Anticommutation bounds for the XY model on a sawtooth ring of 7 triangles

With Pauli matrices X, Y, Z on 14 sites, H is the sum of
4XᵢXⱼ − YᵢYⱼ on i–j = 1–2, 1–3, 1–13, 1–14, 2–3, 3–4, 3–5, 4–5, 5–6, 5–7, 6–7, 7–8, 7–9, 8–9, 9–10, 9–11, 10–11, 11–12, 11–13, 12–13, 13–14
Bound its lowest eigenvalue E₀.

Bounds, including those on the stars' eigenvalues, are rounded outwards (lower ones down, upper ones up). Percentages come from the printed bounds.

The 42 terms alone give E₀ ≥ −21×4 − 21×1 = −105. If strings P anticommute in pairs, (Σ cP)² = Σ c². Split H into such groups, and add up their minima:
  4X₁X₂ − Y₂Y₃ ≥ −√17
  −Y₁Y₂ + 4X₁X₁₃ ≥ −√17
  4X₁X₃ − Y₁Y₁₄ ≥ −√17
  −Y₁Y₃ + 4X₃X₄ ≥ −√17
  −Y₁Y₁₃ + 4X₁₃X₁₄ ≥ −√17
  4X₁X₁₄ − Y₁₃Y₁₄ ≥ −√17
  4X₂X₃ − Y₃Y₅ ≥ −√17
  −Y₃Y₄ + 4X₄X₅ ≥ −√17
  4X₃X₅ − Y₅Y₆ ≥ −√17
  −Y₄Y₅ + 4X₅X₆ ≥ −√17
  4X₅X₇ − Y₆Y₇ ≥ −√17
  −Y₅Y₇ + 4X₇X₉ ≥ −√17
  4X₆X₇ − Y₇Y₉ ≥ −√17
  4X₇X₈ − Y₈Y₉ ≥ −√17
  −Y₇Y₈ + 4X₈X₉ ≥ −√17
  4X₉X₁₀ − Y₉Y₁₁ ≥ −√17
  −Y₉Y₁₀ + 4X₉X₁₁ ≥ −√17
  4X₁₀X₁₁ − Y₁₁Y₁₃ ≥ −√17
  −Y₁₀Y₁₁ + 4X₁₁X₁₃ ≥ −√17
  4X₁₁X₁₂ − Y₁₂Y₁₃ ≥ −√17
  −Y₁₁Y₁₂ + 4X₁₂X₁₃ ≥ −√17
So E₀ ≥ −21×√17 ≥ −86.586.

Or split H into stars, each with half of each of one site's bonds. Their lowest eigenvalues are at least −8.085 for {1,3,5,7,9,11,13} and −4.124 for {2,4,6,8,10,12,14}, so E₀ ≥ −85.463.

From above, take a stabilizer state with Y₁Y₁₄ = Y₂Y₃ = Y₄Y₅ = Y₆Y₇ = Y₈Y₉ = Y₁₀Y₁₁ = Y₁₂Y₁₃ = +1 and X₁X₁₄ = X₂X₃ = X₄X₅ = X₆X₇ = X₈X₉ = X₁₀X₁₁ = X₁₂X₁₃ = −1. The other 28 terms average 0, as each anticommutes with one of these (X₁X₂ with Y₁Y₁₄, Y₁Y₂ with X₁X₁₄, X₁X₃ with Y₁Y₁₄, Y₁Y₃ with X₁X₁₄, X₁X₁₃ with Y₁Y₁₄, Y₁Y₁₃ with X₁X₁₄, X₃X₄ with Y₂Y₃, Y₃Y₄ with X₂X₃, …). So E₀ ≤ −7×4 − 7×1 = −35.

A Lanczos vector on 16,384 states certifies E₀ ≤ −39.52172. Relative to that upper bound, the groups are 119% off, the stars 116% and the stabilizer state 11%. A moment bound minimizes ⟨H⟩ requiring only ⟨O†O⟩ ≥ 0, for O in the span of 1 and:
  the 42 single Paulis (30 moments after symmetry): E₀ ≥ −63.001, 59% off
  the 42 terms, knowing only which anticommute (Lovász): E₀ ≥ −86.586, 119% off
  the terms, with their true products (65 moments): E₀ ≥ −43.157, 9.2% off
  + all strings on a site or bond (303 moments, 0.3 s): E₀ ≥ −41.117, 4.0% off
  + products of touching terms (773 moments, 2 s): E₀ ≥ −39.796, 0.69% off
  + products of any two terms (3960 moments, 660 s): E₀ ≥ −39.571, 0.12% off

Uncertified means of each type of term:
term | Lovász | last relaxation | a ground state
XX | −0.970 | −0.310 | −0.309
YY | 0.243 | 0.645 | 0.646